Spin conditions in density-matrix bounds: bromocarbene (HCBr), (8e, 7o)

The model geometry, chosen for the triplet, is Cs, with these bond lengths in Å: C–Br 1.81; C–H 1.09. Angle: H–C–Br 128°. H is the Coulomb Hamiltonian of 8 electrons in the 7 natural orbitals of a CASSCF/cc-pVTZ solution, averaged equally over ³A″ and ¹A′, with 17 inner orbitals (12 a′, 5 a″) kept full. This finite model is defined by its integrals in double precision, and its lower bounds say nothing about the continuum.

Orbitals (Cs labels; main atomic weights):
1 (a′): Br 4p
2 (a′): σ(C–H); C 2s 39%, H 1s 39%
3 (a′): σ(C–Br); Br 4p 54%, C 2p 32%
4 (a′): on C; C 2p 67%, C 2s 21%
5 (a″): C 2pπ
6 (a′): σ*(C–Br); Br 4p 37%, C 2p 30%
7 (a′): σ*(C–H); H 1s 49%, C 2p 36%

The determinant Φ with occupations |2221100⟩ and unpaired spins up lies at −2610.8093 hartree. E is H's lowest triplet eigenvalue, in millihartree (mEh) from there, and −E will be called the correlation energy. How much does each way of imposing the spin tighten the lower bound, and can the bounds order the triplet and the singlet of this H?

Energy bounds are rounded outwards (lower ones down, upper ones up). The gaps and percentages that follow come from the printed numbers.

⟨H⟩ is linear in the one- and two-electron density matrices (the moments), so its minimum under conditions that every state obeys is a lower bound, here certified in interval arithmetic. The minimizing moments are called the optimum. With annihilators a, occupations n = a†a and their total N, ⟨B†B⟩ ≥ 0 for any linear combination B of monomials aa (D), a†a† (Q) or a†a (G). For aaa (T1) or a†aa (T2), the three-electron terms cancel in ⟨B†B + BB†⟩ ≥ 0. T2′ is ⟨B†B + CC†⟩ ≥ 0, where C is of type a†aa and B adds single annihilators to it.

Full CI (294 ³A″ functions) gives a state Ψ with the leading weights |2221100⟩ 0.968, |2201120⟩ 0.0072, |2021102⟩ 0.0040, |1212110⟩ 0.0028, |2211110⟩ 0.0022, |2021111⟩ 0.0014 and occupations 1.994, 1.980, 1.970, 1.003, 1.000, 0.033, 0.021. Ψ proves E ≤ −43.205 and is numerically exact, so a lower bound's gap to that is its own slack. The lowest singlet (¹A′, led by |2222000⟩ 0.911, |2220200⟩ 0.060) is at most −18.801, the lowest quintet (⁵A″, led by |1221110⟩ 0.877, |2211110⟩ 0.045) is at most 325.6 and the lowest septet (⁷A″, led by |1121111⟩ 0.780, |1211111⟩ 0.172) is at most 1011.5.

With only ⟨X(N − 8)⟩ = 0, for X = 1 or a†a, every spin is admitted. ⟨X(S_z − 1)⟩ = 0 admits every S ≥ 1. ⟨S²⟩ = 2 on spin-averaged moments admits mixtures, such as 2/3 singlet and 1/3 quintet (2/3×0 + 1/3×6 = 2). Those trial states give 2/3×(−18.801) + 1/3×325.6 ≈ 96.0, which is above E, so this mixture does no harm. One can also fix ⟨S²⟩ together with any S_z of the triplet. In the top component, S_z = 1, which is Ψ's and has 5 ↑ and 3 ↓ electrons, ⟨S₋S₊⟩ = 2 − 1×2 = 0, so ⟨XS₊⟩ = 0 as well.

Lower bounds on E, with gaps over the correlation energy (– was not run):
imposed | moments | DQG | DQG+T1 | DQG+T1+T2′ | seconds | ⟨S²⟩ at DQG
no spin | 437 | −57.78 (34%) | −48.61 (13%) | −43.635 (1.0%) | 0.2/0.4/2.3 | 1.90
S², averaged | 437 | −57.23 (32%) | −46.95 (8.7%) | −43.624 (0.97%) | 0.2/0.4/2.4 | 2.00
S_z = 1 alone | 1,107 | −47.11 (9.0%) | −44.025 (1.9%) | – | 1.4/2.3 | 2.00
S², S_z = 0 | 1,107 | −55.70 (29%) | −46.11 (6.7%) | – | 1.3/2.0 | 2.00
S², S_z = 1, S₊ | 1,107 | −46.93 (8.6%) | −43.999 (1.8%) | −43.253 (0.11%) | 1.2/1.9/13 | 2.00

The top component closes 73% of the averaged DQG gap. In a true triplet, the projection theorem gives that component's n↑, n↓ = n/2 ± 1/2 ⟨s·S⟩ for an orbital with occupation n and spin s. At the DQG optima (uncertified):
orbital | n↑, n↓ in Ψ | top component | averaged n | averaged ⟨s·S⟩ | implied n↑, n↓
1 | 0.999, 0.995 | 0.999, 0.992 | 1.990 | 0.006 | 0.998, 0.992
2 | 0.992, 0.988 | 0.991, 0.987 | 1.972 | 0.000 | 0.986, 0.986
3 | 0.986, 0.984 | 0.985, 0.983 | 1.963 | 0.003 | 0.983, 0.980
4 | 0.996, 0.006 | 0.995, 0.010 | 1.009 | 0.985 | 0.997, 0.012
5 | 0.997, 0.003 | 0.997, 0.003 | 0.998 | 1.004 | 1.001, −0.003
6 | 0.018, 0.015 | 0.021, 0.015 | 0.041 | 0.000 | 0.021, 0.021
7 | 0.011, 0.009 | 0.013, 0.010 | 0.028 | 0.001 | 0.015, 0.014
No triplet has n₅↓ = −0.003.

Even in the top component, the DQG optimum violates T1, for example on orbitals 2 [σ(C–H)], 3 [σ(C–Br)], 6 [σ*(C–Br)] and 7 [σ*(C–H)]. Take B₁ = a₇↓a₇↑a₃↓, B₂ = a₆↓a₆↑a₃↓ and B₃ = a₇↑a₆↓a₂↓ (braces are anticommutators).
rounded mean of | Ψ | DQG
{B₁†, B₁} = n₃↓n₇↑n₇↓ + (1−n₃↓)(1−n₇↑)(1−n₇↓) = 1 − n₃↓ − n₇↑ − n₇↓ + n₃↓n₇↑ + n₃↓n₇↓ + n₇↑n₇↓ | 0.0173 | 0.0154
{B₂†, B₂} = n₃↓n₆↑n₆↓ + (1−n₃↓)(1−n₆↑)(1−n₆↓) | 0.0031 | 0.0028
{B₃†, B₃} = n₂↓n₆↓n₇↑ + (1−n₂↓)(1−n₆↓)(1−n₇↑) | 0.0033 | 0.0013
{B₁†, B₂} = [n₃↓ + (1−n₃↓)]a†₇↑a†₇↓a₆↓a₆↑ = a†₇↑a†₇↓a₆↓a₆↑ | 0.0025 | 0.0033
{B₁†, B₃} = −[n₇↑ + (1−n₇↑)]a†₃↓a†₇↓a₆↓a₂↓ = −a†₃↓a†₇↓a₆↓a₂↓ | 0.0034 | 0.0042
{B₂†, B₃} = −[n₆↓ + (1−n₆↓)]a†₃↓a†₆↑a₇↑a₂↓ = −a†₃↓a†₆↑a₇↑a₂↓ | −0.0012 | −0.0009
For B = B₁ − B₂ − 2B₃, the last column gives ⟨B†B + BB†⟩ = 0.0154 + 0.0028 + 4×0.0013 − 2×0.0033 − 4×0.0042 − 4×0.0009 = −0.0036, against 0.0102 in Ψ. Alone, this 3×3 block gives E ≥ −46.91, closing 0.5% of the gap.

There too, the DQG optimum violates T2, for example on orbitals 2 [σ(C–H)], 5 [C 2pπ], 6 [σ*(C–Br)] and 7 [σ*(C–H)]. Take B₁ = a†₅↓a₂↓a₂↑, B₂ = a†₅↑a₆↑a₂↑ and B₃ = a†₅↑a₇↑a₂↑.
rounded mean of | Ψ | DQG
{B₁†, B₁} = n₂↑n₂↓(1−n₅↓) + (1−n₂↑)(1−n₂↓)n₅↓ = n₅↓ + n₂↑n₂↓ − n₂↑n₅↓ − n₂↓n₅↓ | 0.98511 | 0.98627
{B₂†, B₂} = n₂↑(1−n₅↑)n₆↑ + (1−n₂↑)n₅↑(1−n₆↑) | 0.00791 | 0.00617
{B₃†, B₃} = n₂↑(1−n₅↑)n₇↑ + (1−n₂↑)n₅↑(1−n₇↑) | 0.00263 | 0.00192
{B₁†, B₂} = [n₂↑ + (1−n₂↑)]a†₂↓a†₅↑a₆↑a₅↓ = a†₂↓a†₅↑a₆↑a₅↓ | 0.02677 | 0.02964
{B₁†, B₃} = [n₂↑ + (1−n₂↑)]a†₂↓a†₅↑a₇↑a₅↓ = a†₂↓a†₅↑a₇↑a₅↓ | 0.02805 | 0.03105
{B₂†, B₃} = [n₂↑(1−n₅↑) − (1−n₂↑)n₅↑]a†₆↑a₇↑ = (n₂↑ − n₅↑)a†₆↑a₇↑ | −0.00224 | −0.00194
For B = B₁ − 8B₂ − 17B₃, the last column gives ⟨B†B + BB†⟩ = 0.98627 + 64×0.00617 + 289×0.00192 − 16×0.02964 − 34×0.03105 − 272×0.00194 = −0.12159, against 0.26012 in Ψ. Alone, this 3×3 block gives E ≥ −46.91, closing 0.5% of the gap.

With averaged moments, the DQG optimum violates T1, for example on orbitals 3 [σ(C–Br)], 5 [C 2pπ] and 6 [σ*(C–Br)]. Take B₁ = a₆↓a₆↑a₅↑, B₂ = a₆↑a₅↑a₃↓ and B₃ = a₆↑a₅↓a₃↑.
rounded mean of | averaged Ψ | DQG
{B₁†, B₁} = n₅↑n₆↑n₆↓ + (1−n₅↑)(1−n₆↑)(1−n₆↓) = 1 − n₅↑ − n₆↑ − n₆↓ + n₅↑n₆↑ + n₅↑n₆↓ + n₆↑n₆↓ | 0.4936 | 0.4977
{B₂†, B₂} = n₃↓n₅↑n₆↑ + (1−n₃↓)(1−n₅↑)(1−n₆↑) | 0.0055 | 0.0029
{B₃†, B₃} = n₃↑n₅↓n₆↑ + (1−n₃↑)(1−n₅↓)(1−n₆↑) | 0.0051 | 0.0020
{B₁†, B₂} = [n₅↑n₆↑ − (1−n₅↑)(1−n₆↑)]a†₆↓a₃↓ = −(1 − n₅↑ − n₆↑)a†₆↓a₃↓ | 0.0076 | 0.0152
{B₁†, B₃} = −[n₆↑ + (1−n₆↑)]a†₅↑a†₆↓a₅↓a₃↑ = −a†₅↑a†₆↓a₅↓a₃↑ | −0.0201 | −0.0344
{B₂†, B₃} = [n₆↑ + (1−n₆↑)]a†₃↓a†₅↑a₅↓a₃↑ = a†₃↓a†₅↑a₅↓a₃↑ | −0.0006 | 0.0028
For B = B₁ − 5B₂ + 7B₃, the last column gives ⟨B†B + BB†⟩ = 0.4977 + 25×0.0029 + 49×0.0020 − 10×0.0152 − 14×0.0344 − 70×0.0028 = −0.1614, against 0.5656 in the averaged Ψ.

The singlet is bounded with averaged moments and ⟨S²⟩ = 0. With the top component's bounds and the two trial energies, that encloses its height above the triplet.
conditions | singlet ≥ | at least | at most
DQG | −28.42 | −28.42 − (−43.205) = 14.785 | −18.801 − (−46.93) = 28.129
DQG+T1 | −22.21 | −22.21 − (−43.205) = 20.995 | −18.801 − (−43.999) = 25.198
DQG+T1+T2′ | −18.923 | −18.923 − (−43.205) = 24.282 | −18.801 − (−43.253) = 24.452
DQG proves that the triplet is the lower of the two in these orbitals, and the last rung pins the splitting to a width of 0.170, or 0.70% of the trial energies' difference.